A Landau-level droplet of five spin-polarized fermions at L = 19 with Gaussian repulsion: bounds from smaller clusters

Five spin-polarized fermions in the plane are restricted to one Landau level, with orbitals of angular momentum 0, 1, 2, … and total angular momentum L = 19, which leaves 23 states. A pair of relative angular momentum m (odd) has the energy V_m = (1/2)^m, as for a Gaussian potential in the lowest level. Bound the least interaction energy E.

Bounds are rounded outwards (lower ones down, upper ones up), the certificate's constant down, and the first term of each S(x) up. Gaps come from the printed numbers.

The energy is Σ V_m n_m, where n_m ≥ 0 is the mean number of pairs with that m, so conditions on the n_m bound it from below. The m of the 10 pairs sum to 5/2 times the part of L that isn't in the centre of mass, so Σ m n_m ≤ 5·19/2 = 47.5, a mean m ≤ 19/4. The optimum, on the convex hull of V_m, is n₃ = 1.25 and n₅ = 8.75, with V₃ = 1/8 and V₅ = 1/32, so E ≥ 1.25·(1/8) + 8.75·(1/32) → 0.42.

The guiding-centre structure factor at wave number √x is a mean square. Averaged over directions, that says S(x) = 2.5 exp(x/2) + Σ n_m L_m(x) ≥ 0, with Laguerre's L_m. With the first term rounded up, that optimum has S(0.7) ≈ 3.55 + 1.25·(−0.422) + 8.75·(−0.573) ≈ −2.0. Imposing it at 19 points up to x = 5 gives 0.90, at n₁ ≈ 0.0309, n₃ ≈ 7.04 and n₉ ≈ 2.93 (rounded afterwards). The rounded certificate is V_m ≥ 0.4778 − 0.05236 m + 0.3726 L_m(0.8) for m = 1, 3, …, 19, so E ≥ 10·0.4778 − 0.05236·47.5 − 0.3726·3.73 ≥ 0.90.

Clusters give another bound. Let e_k(M) be the least energy of k particles with angular momentum M. Any k of the five have the same energy per pair as the whole, and a mean internal M ≤ 19(k − 1)/4, so the lower convex hull of e_k over all M ≤ 19 bounds that energy. Only M near the mean are listed, but the hull also takes in the others, bounded by diagonalization or by the hull for k − 1.
k = 3, mean M ≤ 19/2: for M = 5 to 14, e₃ ≥ 0.9199, 0.5332, 0.5332, 0.531, 0.2111, 0.2111, 0.2111, 0.0885, 0.0885, 0.0885. The hull rests on M = 9 and 12, so E ≥ (10/3)·[(5/6)·0.2111 + (1/6)·0.0885] ≥ 0.63.
k = 4, mean M ≤ 57/4: for M = 10 to 19, e₄ ≥ 1.1341, 1.1341, 0.9858, 0.9373, 0.6183, 0.6183, 0.6068, 0.592, 0.3196, 0.3196. The hull rests on M = 14 and 18, so E ≥ (10/6)·[(15/16)·0.6183 + (1/16)·0.3196] ≥ 0.99.

From above, the best single configuration, in the orbitals 1, 3, 4, 5, 6, has n₁, n₃, …, n₁₅ ≈ 2.84, 1.76, 2.32, 1.45, 1.19, 0.45, 0, 0 and, from all its unrounded n_m, E ≤ 1.73. Diagonalization gives 1.91, 3.51, 2.02, 1.11, 0.81, 0.45, 0.16, 0.02 and E ≤ 1.47, with one unit of L in the centre of mass.
bound | largest matrix | E ≥ | gap/1.47 | time
pairs | 1 | 0.42 | 71% | –
pairs and S(x) | 1 | 0.90 | 39% | 3 ms
k = 3 | 16 | 0.63 | 57% | 10 ms
k = 4 | 39 | 0.99 | 33% | 10 ms

For L = 16 to 21, the best of these methods, rerun at each L, put E in [1.46, 1.87], [1.29, 1.77], [1.13, 1.47], [0.99, 1.47], [0.90, 1.21], [0.81, 1.21].